The order of the low levels of BeHe₂⁶⁺ (line with spacings R and 3R/2, R = 1 bohr)

Two electrons move in the continuum around fixed nuclei: He(1), He(2) and Be lie on a line in that order, with spacings R and 3R/2, where R = 1. In atomic units Ĥ = h₁ + h₂ + 1/r₁₂, with h = −∇²/2 − 2/r_He(1) − 2/r_He(2) − 4/r_Be. Energies omit the nuclear repulsion, 4/1 + 8/1.5 + 8/2.5 ≈ 12.533. The point group is C∞v, of whose rotations about the z axis only multiples of 45° are used to sort the states. Levels are numbered 1¹Σ⁺, 2¹Σ⁺, … in each sector. How much of their order can be proved?

Bounds are rounded outwards (lower ones down, upper ones up). Gaps come from the printed numbers.

The states of h below −1.52 are counted by the eigenvalues above 1 of its Birman–Schwinger kernel. Expanding that in 1950 Sturmians, with a bound on the rest, shows that eigenvalue number 29 is at most 0.981, so there are only 28: 10×σ + 5×π + 3×δ + φ. Gaussian orbitals |i⟩ approximate those, and 2×π + 3×σ more allow for correlation. Bounds on their residuals prove h ≥ Σ eᵢ|i⟩⟨i| − 1.52(1 − P), where P projects on all 35. These are the main ones used below, with their radius about the centre of charge, their mean inverse distance from each kind of centre (which shows where they sit) and their e:

orbital | √⟨r²⟩ | ⟨1/r_He(1)⟩ | ⟨1/r_He(2)⟩ | ⟨1/r_Be⟩ | e
1σ | 1.07 | 0.40 | 0.68 | 3.98 | −10.155
2σ | 1.01 | 1.26 | 2.07 | 0.67 | −6.649
3σ | 1.41 | 1.70 | 1.11 | 0.71 | −4.903
1π | 1.37 | 0.50 | 0.77 | 0.95 | −4.130
4σ | 1.8 | 0.41 | 0.63 | 1.00 | −3.569
5σ | 1.7 | 0.71 | 1.03 | 0.93 | −3.402
2π | 1.7 | 0.70 | 0.78 | 0.69 | −3.277

Without repulsion a configuration has its bare energy, the sum of its e. A state with an electron outside P is only known to lie above −10.155 − 1.52 = −11.675, a ceiling on every bound from these orbitals. Bazley's projection restores part of the repulsion: by Cauchy–Schwarz, 1/r₁₂ is at least the operator that is (Q r₁₂ Q)⁻¹ on a set Q of configurations and 0 elsewhere, so that replacement lowers every level. Here Q holds all 1225 products, and the true Ĥ in the same space gives upper bounds (28 s). Each gap is relative to the level's distance below the one-electron ion at −10.149.

level | leading configuration (uncertified) | its bare energy | lower | upper | gap
1¹Σ⁺ | (1σ)² 97% | −10.155 − 10.155 = −20.310 | −18.216 | −17.965 | 3.2%
1³Σ⁺ | 1σ 2σ 99% | −10.155 − 6.649 = −16.804 | −16.199 | −16.184 | 0.25%
2¹Σ⁺ | 1σ 2σ 97% | −10.155 − 6.649 = −16.804 | −16.168 | −16.141 | 0.45%
2³Σ⁺ | 1σ 3σ 97% | −10.155 − 4.903 = −15.058 | −14.464 | −14.444 | 0.47%
3¹Σ⁺ | 1σ 3σ 94% | −10.155 − 4.903 = −15.058 | −14.415 | −14.374 | 0.97%
1³Π | 1σ 1π 91% | −10.155 − 4.130 = −14.285 | −13.516 | −13.492 | 0.72%
1¹Π | 1σ 1π 86% | −10.155 − 4.130 = −14.285 | −13.478 | −13.445 | 1.0%
3³Σ⁺ | 1σ 4σ 85% | −10.155 − 3.569 = −13.724 | −13.040 | −13.011 | 1.0%
4¹Σ⁺ | 1σ 4σ 72% | −10.155 − 3.569 = −13.724 | −12.982 | −12.923 | 2.1%
2³Π | 1σ 2π 88% | −10.155 − 3.277 = −13.432 | −12.804 | −12.773 | 1.2%
4³Σ⁺ | 1σ 5σ 80% | −10.155 − 3.402 = −13.557 | −12.771 | −12.725 | 1.8%
2¹Π | 1σ 2π 82% | −10.155 − 3.277 = −13.432 | −12.759 | −12.707 | 2.0%
5¹Σ⁺ | 1σ 5σ 68% | −10.155 − 3.402 = −13.557 | −12.699 | −12.621 | 3.2%

The same calculation puts every other level at −12.345 or above, so exactly 5·1 + 2·2 + 4·3 + 2·6 = 33 states lie lower, counting each level's spin and spatial degeneracy. The proved order is 1¹Σ⁺ < 1³Σ⁺ < 2¹Σ⁺ < 2³Σ⁺ < 3¹Σ⁺ < 1³Π < 1¹Π < 3³Σ⁺ < 4¹Σ⁺ < 2³Π < {4³Σ⁺, 2¹Π} < 5¹Σ⁺, with overlapping enclosures in braces. Repulsion puts 2¹Π below 5¹Σ⁺, although 1σ 2π starts 0.125 above 1σ 5σ.

Separate Temple–Lehmann bounds with correlated Gaussians narrow 1¹Σ⁺ to [−17.9811839, −17.9811606], 1³Σ⁺ to [−16.185116, −16.184992] and 1³Π to [−13.49709, −13.49529].

Where one configuration makes up at least half of both a triplet and a singlet of the same symmetry, the best of these enclosures test Hund's rule. The means are those of the pure configuration in each spin:

configuration | levels | ⟨r₁₂⟩ | ⟨1/r₁₂⟩ | singlet − triplet | lower level
1σ 2σ | 1³Σ⁺, 2¹Σ⁺ | 1.77, 1.75 | 0.630, 0.675 | [0.016992, 0.044116] | triplet
1σ 3σ | 2³Σ⁺, 3¹Σ⁺ | 2.03, 2.00 | 0.627, 0.718 | [0.029, 0.090] | triplet
1σ 1π | 1³Π, 1¹Π | 1.40, 1.34 | 0.867, 0.985 | [0.01729, 0.05209] | triplet
1σ 4σ | 3³Σ⁺, 4¹Σ⁺ | 1.53, 1.51 | 0.776, 0.935 | [0.029, 0.117] | triplet
1σ 2π | 2³Π, 2¹Π | 1.97, 1.94 | 0.643, 0.707 | [0.014, 0.097] | triplet
1σ 5σ | 4³Σ⁺, 5¹Σ⁺ | 1.62, 1.57 | 0.832, 0.967 | [0.026, 0.150] | triplet